Quantum energy of scalar vibrations on a three-dimensional net with coordination 3, 5 and 6 at T = 1/4

The infinite net has sites A, B, C and D in each cell (r₁,r₂,r₃). The bonds are A–A(0,0,1), A–B, A–B(0,−1,0), A–C, A–C(0,−1,0), B–B(0,0,1), B–D, B–D(0,−1,0), C–D(−1,0,0), D–D(0,0,1) and their translates, where a bare letter means cell 0. Each site has one displacement u, with mass 4 on A and 1 on B, C, D. Bonds have energy ½κ(u − u′)², with κ = 1 on every bond. With ħ and Boltzmann's constant 1, bound W, the excess of the quantum over the classical mean energy per mode.

Bounds are rounded outwards (lower ones down, upper ones up), and the gaps between them come from the printed numbers.

W is the mean of g = T(y coth y − 1), y = 2√x, over the eigenvalues x = ω² of D, the matrix of force constants with each row divided by the mass of its site. As a sum of 2Tx/(x + ν²) over Matsubara frequencies ν, g(x) has derivatives of alternating sign. The absolute entries of D map the site weights (1, 4, 1, 3) to (9/2, 40, 8, 30), at most 10 times as much, so x ≤ 10.

Site A has two springs to mass 4 and four springs to mass 1, so Dᵢᵢ = 3/2 and (D²)ᵢᵢ = (3/2)² + 2×1/16 + 4×1/4 = 27/8.
Site B has two springs to mass 4 and four springs to mass 1, so Dᵢᵢ = 6 and (D²)ᵢᵢ = 6² + 2×1/4 + 4×1 = 81/2.
Site C has two springs to mass 4 and one spring to mass 1, so Dᵢᵢ = 3 and (D²)ᵢᵢ = 3² + 2×1/4 + 1 = 21/2.
Site D has five springs to mass 1, so Dᵢᵢ = 5 and (D²)ᵢᵢ = 5² + 5×1 = 30.

For k = 0, 1, …, the moments mₖ = ⟨xᵏ⟩ begin 1, 31/8, 675/32, 8735/64, 498851/512, 7581853/1024, 240633063/4096. The means of (10 − x)xᵏ begin 49/8, 565/32, 4765/64, 199949/512, 2395167/1024, 62641057/4096.

A Gauss, Radau or Lobatto rule replaces the spectrum by a few weighted nodes with the same moments up to order K, fixing none, one or both ends of x's range as nodes. The others are the roots of a polynomial that is orthogonal under the weight which vanishes at those ends. The rule integrates a Hermite interpolant of g, whose remainder has one sign, so rules with a node at 0 give lower bounds and the others upper bounds.
K = 1: Lobatto gives (49/80) g(0) + (31/80) g(10), so W ≥ 0.515.
   Gauss gives g(31/8), so W ≤ 0.736.
K = 2: Radau gives (389/1350) g(0) + (961/1350) g(675/124), so W ≥ 0.652.
   Radau gives 0.8606 g(565/196) + (389/2790) g(10) ≈ 0.517 + 0.186, so W ≤ 0.703.
K = 3: Lobatto gives 0.1938 g(0) + 0.7240 g(953/226) + 0.08220 g(10) ≈ 0 + 0.563 + 0.109, so W ≥ 0.672.
   Gauss, from the roots of 6224x² − 56060x + 85945, gives 0.6235 g(1.959) + 0.3765 g(7.048) ≈ 0.284 + 0.406, so W ≤ 0.690.
K = 4: Radau, from the roots of 1375120x² − 14688524x + 31523525, gives 0.1146 g(0) + 0.6231 g(2.974) + 0.2623 g(7.707) ≈ 0 + 0.3826 + 0.2985, so W ≥ 0.6811.
   Radau, from the roots of 2363920x² − 17652204x + 22150285, gives 0.5095 g(1.596) + 0.4465 g(5.871) + 0.04404 g(10) ≈ 0.1986 + 0.4294 + 0.0586, so W ≤ 0.6866.

Gaps are relative to the last row's midpoint, W ≈ 0.685, and some odd K are skipped.
K | W ≥ | W ≤ | gap/W
5 | 0.6832 | 0.6853 | 0.31%
6 | 0.68425 | 0.68494 | 0.10%
7 | 0.68449 | 0.68475 | 0.038%
8 | 0.684616 | 0.684705 | 0.013%
10 | 0.684661 | 0.684674 | 0.0019%
12 | 0.6846669 | 0.6846687 | 0.00026%
13 | 0.68466745 | 0.68466811 | 9.6×10⁻⁵%
These rules and 16 exact moments took 0.2 s. The Wigner–Kirkwood series begins 31/24 − 15/8 + 1747/378 − 498851/37800 ≈ −9.159, with growing terms. At K = 8, knowing only x ≤ 20 gives W ≤ 0.684728, and having no ceiling W ≤ 0.684749, which multiply the gap by 1.3 and 1.5.

Taking diagonal elements on B alone, with moments 1, 6, 81/2, 1171/4, 35575/16, 561163/32, …, bounds its kinetic energy per coordinate: 0.60042796 ≤ ⟨p²/2m⟩ ≤ 0.60042815, where classically it is 1/8.